Exactly solvable pieces for the SU(3) Heisenberg model on a modulated triangular lattice, J = (1, 1, 1/4, 1/2)

SU(3) spins, each with three colours, sit on an infinite triangular lattice with a periodic pattern of couplings. Its 2D cell has four sites (A1 to A4), and A3(1,1) is A3 shifted by (1,1) cells. Each cell's twelve bonds form four symmetry classes:
class 1, J₁ = 1: A1–A4, A2–A3(1,1) (making dimers)
class 2, J₂ = 1: A1–A2, A1–A2(−1,0), A3–A4, A3–A4(−1,0) (making chains)
class 3, J₃ = 1/4: A1–A4(−1,0), A2–A3(0,1) (making dimers)
class 4, J₄ = 1/2: A1–A3, A1–A3(0,1), A2–A4, A2–A4(0,1) (making chains)
H = Σ J Pᵢⱼ counts each bond once, and Pᵢⱼ swaps two sites' colours. Bound the ground-state energy per site, e.

Decimal bounds are rounded outwards (lower ones down, upper ones up). Gaps and percentages come from the printed numbers.

Let pₖ be the mean of ⟨P⟩ over class k. The classes have 1/2, 1, 1/2 and 1 bonds per site, so e = (1/2)p₁ + p₂ + (1/8)p₃ + (1/2)p₄. An operator inequality on a small piece, averaged over its symmetry copies, constrains p₁, p₂, p₃ and p₄ in any state. Minimizing e under such constraints gives a lower bound. A piece's sites are numbered as listed. The sum C of all swaps within a set equals Σ (column − row) over the boxes of its Young diagram, which has at most three rows, and subsets' diagrams combine by the Littlewood–Richardson rule. Diagrams are given by row lengths, in the order of the C terms.

Single bonds allow −1 ≤ p₁, p₂, p₃, p₄ ≤ 1, so e ≥ −17/8, with the optimum p = (−1, −1, −1, −1).

Stars.
(a) On the four-arm star {A1, A2, A4, A2(−1,0), A4(−1,0)}, P₁₂+P₁₃+P₁₄+P₁₅ = C(1…5) − C(2…5) has minimum −2, at [2,2,1] [2,2] (C = −2, 0) and [3,1,1] [3,1] (C = 0, 2), and next −1, at [4,1] [4] (C = 5, 6). Its bonds 1–3 (class 1), 1–2, 1–4 (class 2) and 1–5 (class 3) give p₁ + 2p₂ + p₃ ≥ −2, which the last optimum's −4 violates.
(b) The four-arm star {A1, A2, A3, A4, A2(−1,0)} has the levels of (a). Its bonds 1–4 (class 1), 1–2, 1–5 (class 2) and 1–3 (class 4) give p₁ + 2p₂ + p₄ ≥ −2, which the last optimum's −4 violates.
(c) On the five-arm star {A1, A2, A3, A4, A2(−1,0), A3(0,1)}, P₁₂+P₁₃+P₁₄+P₁₅+P₁₆ = C(1…6) − C(2…6) has minimum −2, at [3,2,1] [3,2] (C = 0, 2) and [4,1,1] [4,1] (C = 3, 5), and next −1, for example at [2³] [2,2,1] (C = −3, −2). Its bonds 1–4 (class 1), 1–2, 1–5 (class 2) and 1–3, 1–6 (class 4) give p₁ + 2p₂ + 2p₄ ≥ −2, which the last optimum's −5 violates.
By (a), (b) and (c), e = (1/8)(p₁ + 2p₂ + p₃) + (1/4)(p₁ + 2p₂ + p₄) + (1/8)(p₁ + 2p₂ + 2p₄) ≥ −1/4 − 1/2 − 1/4 = −1, now at p = (−1, −1/2, 0, 0).

Simplices gain nothing, as p = (−1, −1/2, 0, 0) still satisfies both inequalities kept for these pieces: p₂ + p₃ + p₄ ≥ −3, from equal weights on the triangle {A1, A3, A4(−1,0)}; and p₁ + p₂ + p₄ ≥ −3, from equal weights on the triangle {A1, A3, A4}.

Complete multipartite pieces.
(d) On the square {A1, A3, A4, A4(−1,0)} (opposite corners first), P₁₃+P₁₄+P₂₃+P₂₄ = C(1…4) − C(3,4) − C(1,2) has minimum −2, at [2,1,1] [2] [1,1] (C = −2, 1, −1) and [2,2] [2] [2] (C = 0, 1, 1), up to swapping like groups of sites, and next 0, for example at [2,1,1] [1,1] [1,1] (C = −2, −1, −1). Its bonds 1–3 (class 1), 2–3, 2–4 (class 2) and 1–4 (class 3) give p₁ + 2p₂ + p₃ ≥ −2, which the last optimum's −2 just meets.
They gain nothing, as p = (−1, −1/2, 0, 0) still satisfies all 3 inequalities kept for these pieces. The others are p₁ + p₃ + 2p₄ ≥ −2, from equal weights on the square {A1, A2, A4, A3(0,1)} (opposite corners first); and 2p₂ + 2p₄ ≥ −2, from equal weights on the square {A1, A4, A2, A3} (opposite corners first).

Pieces with weighted inner bonds gain nothing, as p = (−1, −1/2, 0, 0) still satisfies all 121 inequalities kept for these pieces, which aren't listed here.

Trial states give upper bounds.
A group of n sites, antisymmetrized in n colours, has P = −1 inside. Between groups of n and m sites with s colours in common, ⟨P⟩ = s/(nm).
Colour {A1, A4} with 1,2, {A2, A3(1,1)} with 1,3, {A1(0,1), A4(0,1)} with 1,2 and {A2(0,1), A3(1,2)} with 2,3, and repeat by (1,1) and (1,−1). Then p₁ = −1, p₂ = 1/4, p₃ = (2 × 1/4 + 2 × 1/2)/4 = 3/8 and p₄ = 1/4, so e ≤ −5/64 < −0.0781.
Colour {A1, A2(−1,0), A3(0,1)} with 1,2,3, {A2, A4(0,1), A3(1,1)} with 1,2,3, {A1(1,0), A2(1,0), A4(1,0)} with 1,2,3 and {A1(2,0), A3(2,0), A4(2,0)} with 1,2,3, and repeat by (3,0) and (0,1). Then p₁ = (4 × (−1) + 2 × 1/3)/6 = −5/9, p₂ = (4 × (−1) + 8 × 1/3)/12 = −1/9, p₃ = 1/3 and p₄ = (4 × (−1) + 8 × 1/3)/12 = −1/9, so e ≤ −29/72 < −0.4027.
Random colours have e = 17/24, and the second state gains 10/9 on that.

Each row keeps the pieces above it, except in the last column. Gaps run from the exact fractions above to the −29/72 of the second state, relative to that gain.
pieces added | inequalities kept for these pieces (the strongest for each left side) | e ≥ | gap | e ≥ from these and single bonds
single bonds | 8 | −2.1250 | 155% | −2.1250
stars | 28 | −1.0000 | 54% | −1.0000
simplices | 2 | −1.0000 | 54% | −2.1250
complete multipartite pieces | 3 | −1.0000 | 54% | −1.3750
pieces with weighted inner bonds | 121 | −1.0000 | 54% | −1.1000
The last column also rests on:
  2p₁ + 2p₂ − p₄ ≥ −3, from weights 2 (1–2, 1–3) and −1 (2–3) on the triangle {A1, A2, A4}
  p₁ + 4p₂ + 3p₄ ≥ −4, from weights 2 (3–4, 3–5) and 1 (1–2, 1–3, 1–4, 1–5) on the 5-site piece {A1, A2(−1,0), A4, A2, A3}
  p₁ + 4p₂ + p₃ + 2p₄ ≥ −3, from weights 1 (1–2, 1–3, 1–4, 1–5, 1–6, 1–7, 5–6, 5–7) on the 7-site piece {A1, A2, A2(−1,0), A3(0,1), A3, A4, A4(−1,0)}
  for complete multipartite pieces, e = (3/8)p₁ + (1/4)p₂ + (1/8)(p₁ + 2p₂ + p₃) + (1/4)(2p₂ + 2p₄) ≥ −3/8 − 1/4 − 1/4 − 1/2 = −11/8
  for pieces with weighted inner bonds, e = (7/40)p₁ + (1/20)(2p₁ + 2p₂ − p₄) + (1/10)(p₁ + 4p₂ + 3p₄) + (1/8)(p₁ + 4p₂ + p₃ + 2p₄) ≥ −7/40 − 3/20 − 2/5 − 3/8 = −11/10
Of the inequalities kept in all rows together, 143 aren't printed above, as no bound in the table needs them.

So −1.0000 ≤ e ≤ −0.4027. The second state leaves slack 14/9 in (a), 10/9 in (b) and 1 in (c). Multiplied by 1/8, 1/4 and 1/8, that is 32.6%, 46.5% and 20.9% of the gap of 43/72. With e ≤ −29/72, single bonds and the lettered inequalities force p₂ ≤ 0.723.

Varying J₄ alone also uses:
  p₁ + 2p₂ ≥ −2, from equal weights on the three-arm star {A1, A2, A4, A2(−1,0)}
  p₁ + 2p₂ + p₃ + 2p₄ ≥ −2, from equal weights on the six-arm star {A1, A2, A3, A4, A2(−1,0), A3(0,1), A4(−1,0)}
The bound is then a broken line:
J₄ | optimal p | e ≥
0 to 1 | (−1, −1/2, 0, 0) | −1
1 to 2 | (0, 0, 0, −1) | −J₄